Ground state of a quantum tree with five Dirichlet ends

The wires are AB, BE, CF, FG, HJ, JL, BO, GO, JO of length 1; AC, AD, FH, HI, HK, CO, GO of length 2. On each, the Hamiltonian is −d²/dx². At an end marked O, ψ = 0. At the vertices A to L, ψ is continuous and its outgoing slopes add up to zero. Bound the lowest level λ₁.

Bounds are rounded outwards (lower ones down, upper ones up), and the tabulated energies are rounded up. Gaps come from the printed bounds.

The total length is 23, and cutting AD, BE, HI, HK or JL would isolate a part from O, so rearrangement onto an interval with one free end gives λ₁ ≥ π²/2116 ≥ 0.00466.

The torsion function w solves −w″ = 1. Its vertex values, named after the vertices, obey Σ(own − neighbour's)/ℓ = Σℓ/2, summed over a vertex's wires, of lengths ℓ:

4A − 2B − C − D = 5
−2A + 6B − 2E = 3
−A + 4C − 2F = 5
−A + D = 2
−2B + 2E = 1
−2C + 5F − 2G − H = 4
−2F + 5G = 4
−F + 5H − I − 2J − K = 7
−H + I = 2
−2H + 6J − 2L = 3
−H + K = 2
−2J + 2L = 1

So (A, B, C, D, E, F, G, H, I, J, K, L) = (2798, 1757, 2374, 3514, 1936, 2454, 1268, 3554, 4270, 2135, 4270, 2314)/358.

wire | ℓ | w, with x from the first end | maximum | ∫w | ∫w²
AB | 1 | 1399/179 − 431x/179 − x²/2 | 7.816 at A | 6.45 | 42.2
AC | 2 | 1399/179 + 73x/179 − x²/2 | 7.899 at x = 73/179 | 15.11 | 114.5
AD | 2 | 1399/179 + 2x − x²/2 | 9.816 at D | 18.30 | 168.1
BE | 1 | 1757/358 + x − x²/2 | 5.408 at E | 5.24 | 27.5
CF | 1 | 1187/179 + 259x/358 − x²/2 | 6.893 at x = 259/358 | 6.83 | 46.6
FG | 1 | 1227/179 − 1007x/358 − x²/2 | 6.855 at F | 5.28 | 28.8
FH | 2 | 1227/179 + 454x/179 − x²/2 | 9.927 at H | 17.45 | 153.8
HI | 2 | 1777/179 + 2x − x²/2 | 11.927 at I | 22.52 | 254.3
HJ | 1 | 1777/179 − 620x/179 − x²/2 | 9.927 at H | 8.03 | 65.8
HK | 2 | 1777/179 + 2x − x²/2 | 11.927 at K | 22.52 | 254.3
JL | 1 | 2135/358 + x − x²/2 | 6.464 at L | 6.30 | 39.7
BO | 1 | 1757/358 − 789x/179 − x²/2 | 4.908 at B | 2.54 | 8.4
CO | 2 | 1187/179 − 829x/358 − x²/2 | 6.631 at C | 7.30 | 34.0
GO | 1 | 634/179 − 1089x/358 − x²/2 | 3.542 at G | 1.85 | 4.5
GO | 2 | 634/179 − 138x/179 − x²/2 | 3.542 at G | 4.21 | 11.0
JO | 1 | 2135/358 − 978x/179 − x²/2 | 5.964 at J | 3.07 | 12.4

For a positive function, the least value of −w″/w is a lower bound (Barta), so λ₁ ≥ 1/max w ≥ 0.08384. As a trial state, w gives λ₁ ≤ ∫w/∫w² ≈ 153.0/1266, at most 0.1209.

Grounding one more vertex (ψ = 0 there) gives a lowest level of at most λ₂. The new torsion function peaks at 11.20 for A, 475/41 for B, 375/37 for C, 475/41 for D, 11.76 for E, 17/2 for F, 511/47 for G, 8.888 for H, 9.399 for I, 9.399 for J, 9.399 for K and 9.780 for L. With F grounded it has A = 41/7, B = 55/14, C = 19/7, D = 55/7, E = 31/7, G = 4/5, H = 13/2, I = 17/2, J = 17/4, K = 17/2, L = 19/4 and peaks at I and at K, so Barta gives λ₂ ≥ 0.117.

With more digits, the energy of w is 152.986/1265.98 ≈ 0.120844, and its variance is 23/1265.98 − 0.120844² ≈ 0.003564. Temple's inequality needs λ₂ above that energy, so 0.117 is of no use with w. Each further step solves −v″ = w and replaces w by v. The table gives its energy and variance, and Temple's bound both with λ₂ ≥ 0.117 and with λ₂ ≥ 0.174, which an exact count of levels proves.

step | upper | variance | lower, with 0.117 | with 0.174 | smaller gap/upper | time so far
1 | 0.1209 | 0.003564 | no bound | 0.0537 | 56% | <1 ms
2 | 0.1155404 | 0.0001568 | 0.0081 | 0.1128 | 2.4% | 3 ms
3 | 0.114411 | 4.888×10⁻⁵ | 0.09553 | 0.11359 | 0.72% | 5 ms
4 | 0.11396 | 2.03×10⁻⁵ | 0.10728 | 0.11362 | 0.30% | 7 ms

With the bound on λ₂ at 1.53 times the last energy, this converges slowly. On a wire of length ℓ, a solution of energy k² is fixed by its end values, which allows an exact count. The number of levels below k² is Σ⌊kℓ/π⌋ plus the number of negative Gaussian pivots of the vertex matrix with diagonal Σ cot kℓ and off-diagonals −1/sin kℓ.

Here every kℓ is below π, so only the pivots count.

k | pivots, A to L | count
0.337 | 5.36, 6.86, 4.76, 0.578, 1.14, 4.52, 4.94, 5.81, 0.810, 6.13, 0.298, 0.0044 | 0
0.3371 | 5.36, 6.85, 4.76, 0.578, 1.14, 4.52, 4.94, 5.81, 0.810, 6.13, 0.297, −0.00091 | 1

The count alone gives 0.113569 ≤ λ₁ ≤ 0.113637. The iteration's best lower bound is sharper, so in all 0.11362 ≤ λ₁ ≤ 0.113637.